7 repelling beads joined by 10 springs

Classical beads a to g move in three dimensions. Each of the springs ab, ae, bc, be, bf, cd, de, dg, ef, fg has the energy r²/2, and each of the 21 pairs of beads adds 1/r², r being their distance. Springs can cross. Enclose the lowest energy E₀.

Bounds are rounded outwards (lower ones down, upper ones up), the best c down, and energies in other dimensions up. Gaps come from the printed bounds.

For any w > 0, 1/r² ≥ m(w) − wr²/2 with m = √(2w), and equality at w = 2/r⁴. Giving each pair a weight w leaves Σ m(w) plus a quadratic form in the positions, with the matrix Ω = L − L(w), where L is the springs' graph Laplacian and L(w) that of the weights. So Ω ⪰ 0 proves E₀ ≥ Σ m(w).

Equal weights. The degrees are 2, 4, 2, 3, 4, 3, 2, and det(λ − L) = λ(λ⁶ − 20λ⁵ + 159λ⁴ − 640λ³ + 1370λ² − 1474λ + 623). Its lowest nonzero root, 1.3358, must cover the eigenvalue 7w of L(w), so w = 0.1908 (rounded down) and E₀ ≥ 12.97.

Paths. There are 10, 10, 1 pairs at graph distances D = 1, 2, 3. Try w = c/D⁴. By Cauchy–Schwarz a pair's r² is at most D times the sum of r² along a shortest path, so it loads each spring there by c/D³, shared equally among such paths. The eight heaviest loads, divided by c, are
de: 1 + 3/8 + (1/3)/27 = 1.3873
bc: 1 + 3/8 = 1.375
bf: 1 + (5/2)/8 + (1/3)/27 = 1.3248
fg: 1 + 2/8 + (2/3)/27 = 1.2747
dg: 1 + 2/8 + (1/3)/27 = 1.2623
cd: 1 + 2/8 = 1.25
ae: 1 + (3/2)/8 + (2/3)/27 = 1.2122
ab ef: 1 + (3/2)/8 + (1/3)/27 = 1.1998
Loads up to 1 keep Ω ⪰ 0, so c ≈ 0.7208. The unrounded c gives m ≈ 1.2007, 0.3002, 0.1334 and E₀ ≥ 15.14. Testing Ω directly allows c = 0.8255, for 16.20.

Free weights. E is convex in the Gram matrix of the beads, so its minimum in 6 dimensions is easy to find, and its unrounded distances give the best w, here rounded down.
pairs | D | r | w | m
ab | 1 | 1.268 | 0.773 | 1.2434
ae | 1 | 1.273 | 0.76 | 1.2329
bc | 1 | 1.358 | 0.587 | 1.0835
be | 1 | 1.176 | 1.04 | 1.4422
bf | 1 | 1.344 | 0.612 | 1.1063
cd | 1 | 1.321 | 0.657 | 1.1463
de | 1 | 1.382 | 0.548 | 1.0469
dg | 1 | 1.313 | 0.673 | 1.1602
ef | 1 | 1.261 | 0.791 | 1.2578
fg | 1 | 1.311 | 0.676 | 1.1628
ac | 2 | 2.323 | 0.0686 | 0.3704
ad | 2 | 2.492 | 0.0518 | 0.3219
af | 2 | 2.069 | 0.109 | 0.4669
bd | 2 | 1.791 | 0.194 | 0.6229
bg | 2 | 2.272 | 0.075 | 0.3873
ce | 2 | 1.836 | 0.176 | 0.5933
cf | 2 | 2.107 | 0.101 | 0.4494
cg | 2 | 2.264 | 0.0761 | 0.3901
df | 2 | 1.702 | 0.238 | 0.6899
eg | 2 | 1.900 | 0.153 | 0.5532
ag | 3 | 3.076 | 0.0223 | 0.2112
Ω has the diagonal 0.215, 0.719, 0.334, 0.638, 0.532, 0.473, 0.325, and exact elimination finds only the positive pivots 0.215, 0.480, 0.07, 0.02, 0.004, 0.005. So E₀ ≥ 16.938. Weights of 14 digits (<0.01 s) give 16.951375, and with the best of 150 descents in 3D,
16.951375 ≤ E₀ ≤ 16.951376.

Relative to the upper bound, the gap is 23% with equal weights, 11% with paths, 4.4% with the best c and under 0.0001% with free weights. The relaxed optimum spans 3 dimensions (numerically), with Σx² = 5.91, 2.96, 1.15 along its principal axes. The best energies found in 1D (24.9034) and in 2D (17.5929) obey the same bound.